Ising network of six spins with a uniform cavity mode

With Pauli matrices X, Y, Z, and no cut-off on the quanta, whose energy is the unit,
H = h + a†a + gV(a + a†), g = 0.2,
h = 0.5(X₁ + X₂ + X₃ + X₄ + X₅ + X₆) + 0.25(Z₁Z₂ + Z₂Z₃ + Z₂Z₅ + Z₃Z₄ + Z₃Z₅ + Z₃Z₆ + Z₄Z₅ + Z₄Z₆ + Z₅Z₆),
V = Z₁ + Z₂ + Z₃ + Z₄ + Z₅ + Z₆.
Enclose the lowest energy E.

Bounds are rounded outwards (lower ones down, upper ones up). Gaps come from the printed numbers.

h has the lowest level −3.2092. With |A|² = A†A, dropping |a + gV|² leaves h − 0.04V² ≥ −3.368, where
V² = 6 + 2(Z₁Z₂ + Z₁Z₃ + Z₁Z₄ + Z₁Z₅ + Z₁Z₆ + Z₂Z₃ + Z₂Z₄ + Z₂Z₅ + Z₂Z₆ + Z₃Z₄ + Z₃Z₅ + Z₃Z₆ + Z₄Z₅ + Z₄Z₆ + Z₅Z₆).
The bound ignores the commutators
C = [h, V] = −i(Y₁ + Y₂ + Y₃ + Y₄ + Y₅ + Y₆),
D = [V, C] = −2(X₁ + X₂ + X₃ + X₄ + X₅ + X₆),
C†C = 6 + 2(Y₁Y₂ + Y₁Y₃ + Y₁Y₄ + Y₁Y₅ + Y₁Y₆ + Y₂Y₃ + Y₂Y₄ + Y₂Y₅ + Y₂Y₆ + Y₃Y₄ + Y₃Y₅ + Y₃Y₆ + Y₄Y₅ + Y₄Y₆ + Y₅Y₆).

Eigenstates have ⟨[H, Va]⟩ = ⟨(C − V)a − gV²⟩ = 0. Adding cg times this and its adjoint turns the square into |a + g(1 − c)V − gcC|², and leaves h − g²[(1 + c²)V² − c(1 − c)D + c²C†C]. Its lowest level, a lower bound on E for any c, is at least −3.320 at c = 0.15, −3.314 at 0.2, −3.312 at 0.25, −3.315 at 0.3 and −3.336 at 0.4 (near the best of eleven values tried, 40 ms in all). For c = 0.25 the operator is
h − 0.0425V² + 0.0075D − 0.0025C†C = −0.27 + 0.485(X₁ + X₂ + X₃ + X₄ + X₅ + X₆) − 0.005(Y₁Y₂ + Y₁Y₃ + Y₁Y₄ + Y₁Y₅ + Y₁Y₆ + Y₂Y₃ + Y₂Y₄ + Y₂Y₅ + Y₂Y₆ + Y₃Y₄ + Y₃Y₅ + Y₃Y₆ + Y₄Y₅ + Y₄Y₆ + Y₅Y₆) + 0.165(Z₁Z₂ + Z₂Z₃ + Z₂Z₅ + Z₃Z₄ + Z₃Z₅ + Z₃Z₆ + Z₄Z₅ + Z₄Z₆ + Z₅Z₆) − 0.085(Z₁Z₃ + Z₁Z₄ + Z₁Z₅ + Z₁Z₆ + Z₂Z₄ + Z₂Z₆).

The adiabatic bound works with the coordinate q = (a + a†)/2 instead. The zero-point energy of an oscillator of frequency κ gives a†a ≥ (1 − κ²)q² − (1 − κ)/2, and what is left can be minimized at each q. The lowest level of h + 0.4qV is concave in q, so it lies above its chords, and its slope is at most 2.4 in size. At q = 0, ±0.2, …, ±1.4 it is at least −3.21, −3.225, −3.269, −3.343, −3.445, −3.576, −3.734, −3.919. With κ = 0.65 the worst piece is −3.21 − 0.075q + 0.5775q² − 0.175, at q ≈ 0.065, so E ≥ −3.388. A finer and wider grid gives −3.317 at κ = 0.8, and a coherent state at q = 0 gives E ≤ −3.209.

Ritz gives −3.2656 with 1 quantum, −3.27169 with 2 and −3.2724750 with 4. From below, E ≥ x if every 64×64 pivot Fₙ = h + n − x − (n + 1)g²VFₙ₊₁⁻¹V is positive, where a completed square shows Fₙ ≥ n/2 for large n. With that and Ritz at 17 quanta, E is in [−3.2724831, −3.2724830] (0.1 s). Relative to the shift from h's level (≈ 0.0633) the gaps are 151% (square), 62% (commutator) and 70% (adiabatic).

uncertified means | h | V² | D | C†C
lowest level at c = 0 | −3.19 | 4.44 | 11.55 | 7.75
at c = 0.25 | −3.19 | 4.36 | 11.52 | 7.86
Ritz state, with ⟨a†a⟩ ≈ 0.034 | −3.16 | 4.09 | 11.30 | 8.98

As g varies, with the lower bounds on the left:
g | square | commutator (c) | adiabatic (κ) | E | coherent state
0.05 | −3.219 | −3.215 (0.25) | −3.217 (0.985) | [−3.213, −3.212] | −3.209
0.1 | −3.246 | −3.233 (0.25) | −3.235 (0.95) | [−3.224, −3.223] | −3.209
0.15 | −3.294 | −3.264 (0.25) | −3.270 (0.88) | [−3.243, −3.242] | −3.209
0.2 | −3.368 | −3.312 (0.25) | −3.317 (0.8) | [−3.273, −3.272] | −3.209
0.3 | −3.641 | −3.512 (0.25) | −3.500 (0.45) | [−3.393, −3.392] | −3.209
0.4 | −4.532 | −4.454 (0.1) | −4.665 (0.05) | [−4.254, −4.253] | −4.176